Choosing moments to bound the energy of tetracene in the Hubbard model

The molecule is C₁₈H₁₂, with the SMILES c1ccc2cc3cc4ccccc4cc3cc2c1. Its 18 carbons, numbered in that order, have one π orbital each, and the 21 bonds are 1–2–…–18, 1–18, 4–17, 6–15 and 8–13. The Hamiltonian is H = −t Σ hᵢⱼ + U Σ nᵢ↑nᵢ↓, where hᵢⱼ = Σσ (c†ᵢσ cⱼσ + h.c.) hops along a bond. Here t = 1 and U = 1, so energies are in units of t.

E₀ is the lowest energy of this finite lattice model with 18 π electrons. Which of 11 families of constraints raise a lower bound on it most cheaply?

Bounds are rounded outwards (lower ones down, upper ones up), and in the table of candidates, shares between 1.5% and 2% are rounded down. Unless stated otherwise, gaps and percentages come from the printed numbers.

The Hückel levels are ±2.467, ±2.194, ±1.777, ±1.467, ±1.295, ±1.194, ±1, ±0.777 and ±0.295, so 18 free electrons close a shell below a gap of 0.590, at a total of −24.93. With the interaction, the best determinant found gives E₀ ≤ −20.4308, and a matrix-product state of bond dimension 200 gives E₀ ≤ −20.7257. Their difference, 0.2949, serves as the correlation energy.

A ground state makes the matrix ⟨A†B⟩ positive semidefinite for A, B in any list of operators, and has ⟨A†(Σnᵢ − 18)⟩ = 0, so the least ⟨H⟩ under these conditions is a lower bound. The first list has 1, cᵢσ, nᵢ, nᵢ↑nᵢ↓, cᵢ↑cᵢ↓, the spins Sᵢ and their adjoints. Averaging over spin rotations, particle–hole conjugation and the four permutations of the atoms that preserve H leaves 210 unknown moments, and the bound is −24.9309, which up to rounding is no better than dropping the interaction. No state has the optimal moments found. They make atom 6 empty, single and double with probabilities p₀ = 0.000, p₁ = 1.000 and p₂ = 0.000, for which Cauchy–Schwarz limits √(⟨h₅₆⟩² + ⟨h₆₇⟩² + ⟨h₆,₁₅⟩²) to √(8p₁)(√p₀ + √p₂) = 0.00, yet they have √(1.169² + 1.169² + 0.916²) = 1.89.

At atom 4 the equations of motion are
  [c₄↑, H] = −c₃↑ − c₅↑ − c₁₇↑ + n₄↓c₄↑,
  [n₄↓c₄↑, H] = n₄↓c₄↑ − (n₄↓c₃↑ − S⁻₄c₃↓ + c†₃↓c₄↑c₄↓) − (n₄↓c₅↑ − S⁻₄c₅↓ + c†₅↓c₄↑c₄↓) − (n₄↓c₁₇↑ − S⁻₄c₁₇↓ + c†₁₇↓c₄↑c₄↓).
They suggest some of these 11 candidates, each taken together with adjoints, spin-rotated images and i ↔ j:
- Hubbard operators: nᵢ↓cᵢ↑ on the 18 atoms
- spin-flip hops: c†ᵢ↑cⱼ↓ on the 21 bonds
- triplet pairs: cᵢ↑cⱼ↑ on the 21 bonds
- spin-dressed electrons: Sᶻᵢcⱼ↑ + S⁻ᵢcⱼ↓ on the 21 bonds
- charge-dressed electrons: nᵢcⱼ↑ on the 21 bonds
- pair-dressed holes: c†ⱼ↓cᵢ↑cᵢ↓ on the 21 bonds
- spin-3/2 operators: S⁺ᵢcⱼ↓ on the 21 bonds
- exchange operators: Sᵢ·Sⱼ on the 21 bonds
- distant spin dressings: Sᶻᵢcₖ↑ + S⁻ᵢcₖ↓ on the 30 pairs i, k two bonds apart
- two-site density matrices: ρ ⪰ 0 on the 21 bonds
- three-site density matrices: ρ ⪰ 0 on the 30 connected triples

Each round tries every candidate left. The table gives the share of the remaining gap that it closes, and in brackets the moments that it adds. Of those that close at least 2% and a third of the round's largest share, the best per added moment is kept. A row ends when its family is kept. We stop after six rounds. Figures for sets whose bounds aren't printed use unrounded values.

candidate | round 1 | round 2 | round 3 | round 4 | round 5 | round 6
Hubbard operators | 94% (61)
spin-flip hops | 0.3% (124) | 0% (124) | 0.1% (124) | 1.6% (124) | 2% (116) | 1.8% (108)
triplet pairs | 0% (62) | 0% (62) | 0% (62) | 0% (62) | 0% (54) | 0% (54)
spin-dressed electrons | 0% (198) | 48% (275)
charge-dressed electrons | 52% (198) | 18% (275) | 7% (455) | 11% (698)
pair-dressed holes | 41% (184) | 8% (268) | 3% (463) | 4% (706) | 34% (878)
spin-3/2 operators | 0% (129) | 0% (122) | 2% (99) | 0.1% (67) | 0% (67) | 0.2% (67)
exchange operators | 0% (146) | 0% (146) | 0% (146) | 0% (146) | 0% (146) | 0% (146)
distant spin dressings | 0% (342) | 34% (462) | 42% (747)
two-site density matrices | 25% (7) | 0% (0) | 0% (0) | 0% (0) | 0% (0) | 0% (0)
three-site density matrices | 58% (282) | 6% (260) | 5% (222) | 3% (207) | 8% (169) | 6% (131)

round | added | moments | largest block | seconds for the kept set | E₀ ≥ | gap/correlation energy
1 | Hubbard operators | 271 | 10 | 0.2 | −20.9848 | 88%
2 | spin-dressed electrons | 546 | 21 | 0.5 | −20.8612 | 46%
3 | distant spin dressings | 1293 | 36 | 3.2 | −20.8047 | 27%
4 | charge-dressed electrons | 1991 | 47 | 11 | −20.7963 | 24%
5 | pair-dressed holes | 2869 | 58 | 22 | −20.7723 | 16%
6 | three-site density matrices | 3000 | 58 | 30 | −20.7697 | 15%

The spin-dressed electrons work together with the Hubbard operators: they raise the bound by under 0.001 in round 1, but by 0.1236 in round 2. Once the Hubbard operators are in, the gain from three-site density matrices falls from 2.456 to 0.014. Leaving one family out of the final set multiplies its gap by 6.2 (Hubbard operators), 1.94 (spin-dressed electrons), 1.99 (distant spin dressings), 1.36 (charge-dressed electrons), 1.48 (pair-dressed holes) and 1.06 (three-site density matrices).

Here are some uncertified moments of the optima found, beside the symmetry-averaged trial state's. Spin correlations are left out where the energy needn't fix them yet.

moment | round 1 | round 2 | round 6 | trial state
⟨n₁↑n₁↓⟩ | 0.194 | 0.206 | 0.212 | 0.215
⟨n₃↑n₃↓⟩ | 0.187 | 0.200 | 0.209 | 0.213
⟨n₄↑n₄↓⟩ | 0.205 | 0.216 | 0.221 | 0.224
⟨n₅↑n₅↓⟩ | 0.171 | 0.191 | 0.203 | 0.212
⟨n₆↑n₆↓⟩ | 0.206 | 0.217 | 0.221 | 0.225
⟨h₁₂⟩ | 1.175 | 1.164 | 1.149 | 1.144
⟨h₁,₁₈⟩ | 1.414 | 1.435 | 1.452 | 1.463
⟨h₃₄⟩ | 1.069 | 1.062 | 1.054 | 1.045
⟨h₄₅⟩ | 1.184 | 1.201 | 1.212 | 1.220
⟨h₄,₁₇⟩ | 0.951 | 0.952 | 0.950 | 0.952
⟨h₅₆⟩ | 1.149 | 1.152 | 1.152 | 1.152
⟨h₆,₁₅⟩ | 0.912 | 0.916 | 0.916 | 0.919
⟨S₁·S₂⟩ | – | −0.171 | −0.158 | −0.150
⟨S₁·S₁₈⟩ | – | −0.258 | −0.253 | −0.251
⟨S₃·S₄⟩ | – | −0.142 | −0.131 | −0.123
⟨S₄·S₅⟩ | – | −0.182 | −0.175 | −0.171
⟨S₄·S₁₇⟩ | – | −0.108 | −0.101 | −0.100
⟨S₅·S₆⟩ | – | −0.167 | −0.157 | −0.152

With the multipliers checked in interval arithmetic, the families kept give −20.7697 ≤ E₀ ≤ −20.7257. For other values of U, here is the bracket with the first list and Hubbard operators, and the share of it that one more family closes.

U | 2 | 4 | 8 | 16
E₀ ≤ | −17.116 | −11.747 | −6.614 | −3.432
E₀ ≥ | −17.936 | −13.608 | −8.831 | −4.973
spin-flip hops | 0% | 0% | 0% | 0%
triplet pairs | 0% | 0% | 0% | 0%
spin-dressed electrons | 52% | 50% | 50% | 54%
charge-dressed electrons | 19% | 19% | 19% | 16%
pair-dressed holes | 7% | 6% | 4% | 2%
spin-3/2 operators | 0% | 0% | 0% | 0%
exchange operators | 0% | 0% | 0% | 0%
distant spin dressings | 29% | 22% | 17% | 10%
two-site density matrices | 0% | 0% | 0% | 0%
three-site density matrices | 8% | 13% | 24% | 35%